Ground-state energy of soft matter in the plane with the soft-core repulsion 1/(1 + (r/1.05)⁸)

Identical classical particles lie in the plane at mean density 1, with the pair energy v(r) = 1/(1 + (r/1.05)⁸). They may coincide. Bound e₀, the infimum of the energy per particle e over all periodic configurations, with any cell and any number of particles in it.

Bounds are rounded outwards (lower ones down, upper ones up). Unless stated otherwise, gaps come from the printed bounds, and shares of the gap are rounded so that they add up.

Poisson summation gives, for any smooth and rapidly falling radial h,
e = [ĥ(0) − h(0)]/2 + ½ Σ n (v − h)(r) + ½ Σ m ĥ(k),
where n is the mean number of partners at distance r, m ≥ 0 is the Bragg intensity at |k| > 0 (1 for each reciprocal vector of a lattice), and transforms use exp(−2πik·x). The first term is Cohn and Kumar's bound if h ≤ v and ĥ ≥ 0. Numerically v̂(0) = 3.847, and v̂ dips to −0.27 at k = 0.74, so h = v isn't allowed. The triangular crystal has its first Bragg shell at 1.075, and putting that at the dip would take (1.075/0.74)² = 2.1 particles per site.

The best trial crystal from a wider scan, and four of its rivals, with each pair on a site costing v(0) = 1. Both v and e use the unrounded r, and e covers all shells, with the tail bounded.
crystal | per site | first three r (n) on other sites | v(r) | e, at most
triangular | 2 | 1.52 (12), 2.632 (12), 3.039 (12) | 0.0494, 0.000641, 0.000203 | 0.80169
square | 2 | 1.414 (8), 2 (8), 2.828 (8) | 0.0845, 0.00574, 0.000361 | 0.8640
kagome | 2 | 1.316 (8), 2.28 (8), 2.632 (12) | 0.141, 0.00202, 0.000641 | 1.077
triangular | 3 | 1.861 (18), 3.224 (18), 3.722 (18) | 0.0102, 0.000127, 4.01×10⁻⁵ | 1.094
square | 3 | 1.732 (12), 2.449 (12), 3.464 (12) | 0.0179, 0.00114, 7.12×10⁻⁵ | 1.116

A certificate of degree 3. With x = 0.5πr² and y = πk²/0.5, the transform takes x, x², x³ times e⁻ˣ to 1 − y, 2 − 4y + y², 6 − 18y + 9y² − y³ times 0.5^(−1) e⁻ʸ. So
h = (0.9995 + 0.2533x + 0.1153x² − 0.03332x³) e⁻ˣ has
ĥ = 0.5^(−1) (1.28348 − 0.11474y − 0.18458y² + 0.03332y³) e⁻ʸ.
Interval arithmetic proves h ≤ v and ĥ ≥ 0. It's nearly tight at r = 0 (v = 1.000, h = 0.9995), r = 1.48 (v = 0.06031, h = 0.06020) and k = 0.79 (ĥ = 0.00017). With ĥ(0) = 2.5670 it gives e₀ ≥ 0.783.

Higher degrees, verified in the same way, with the best of five widths. Gaps are relative to the upper bound. The shells (uncertified) are the first with a weight over 0.001 in the relaxed optimum, the cheapest n, m ≥ 0 that obey Poisson's formula to that degree. No configuration need have them.
degree | x/πr² | r (n) | k (m) | lower bound | gap | seconds (for that width)
3 | 0.5 | 0 (0.88), 1.484 (11.8) | 0.791 (6.29) | 0.7849 | 2.1% | 0.04
7 | 0.5 | 0 (0.9), 1.484 (11.5), 2.651 (17.9) | 0.779 (6.03), 1.393 (9.44) | 0.79652 | 0.64% | 0.08
15 | 0.4 | 0 (0.91), 1.484 (11.4), 2.575 (11.8) | 0.778 (6), 1.352 (6.3) | 0.79790 | 0.47% | 0.1
27 | 0.25 | 0 (0.91), 1.484 (11.4), 2.57 (11.4) | 0.778 (6), 1.347 (6) | 0.79800 | 0.46% | 0.2
41 | 0.25 | 0 (0.91), 1.484 (11.4), 2.57 (11.4) | 0.778 (6), 1.348 (6) | 0.79800 | 0.46% | 0.3
So 0.79800 ≤ e₀ ≤ 0.80169.

The gap, from unrounded values, shell by shell in the best trial state:
shell | n or m | share of gap
r = 0 | 1 | under 0.1%
r = 1.52 | 12 | 56.5%
r = 2.632 | 12 | 0.6%
k = 0.76 | 6 | 38.8%
k = 1.316 | 6 | 1.4%
k = 1.52 | 6 | under 0.1%
Farther shells supply 2.7%.

The last h also proves e₀ ≥ 1.298ρ − 0.5 at every density ρ. If no two particles are closer than r₀, h ≤ v is only needed beyond it, and degree 41 gives e ≥ 0.79936 for r₀ = 0.05 and e ≥ 0.80349 for r₀ = 0.1. So no configuration that keeps all particles 0.1 apart can reach e₀.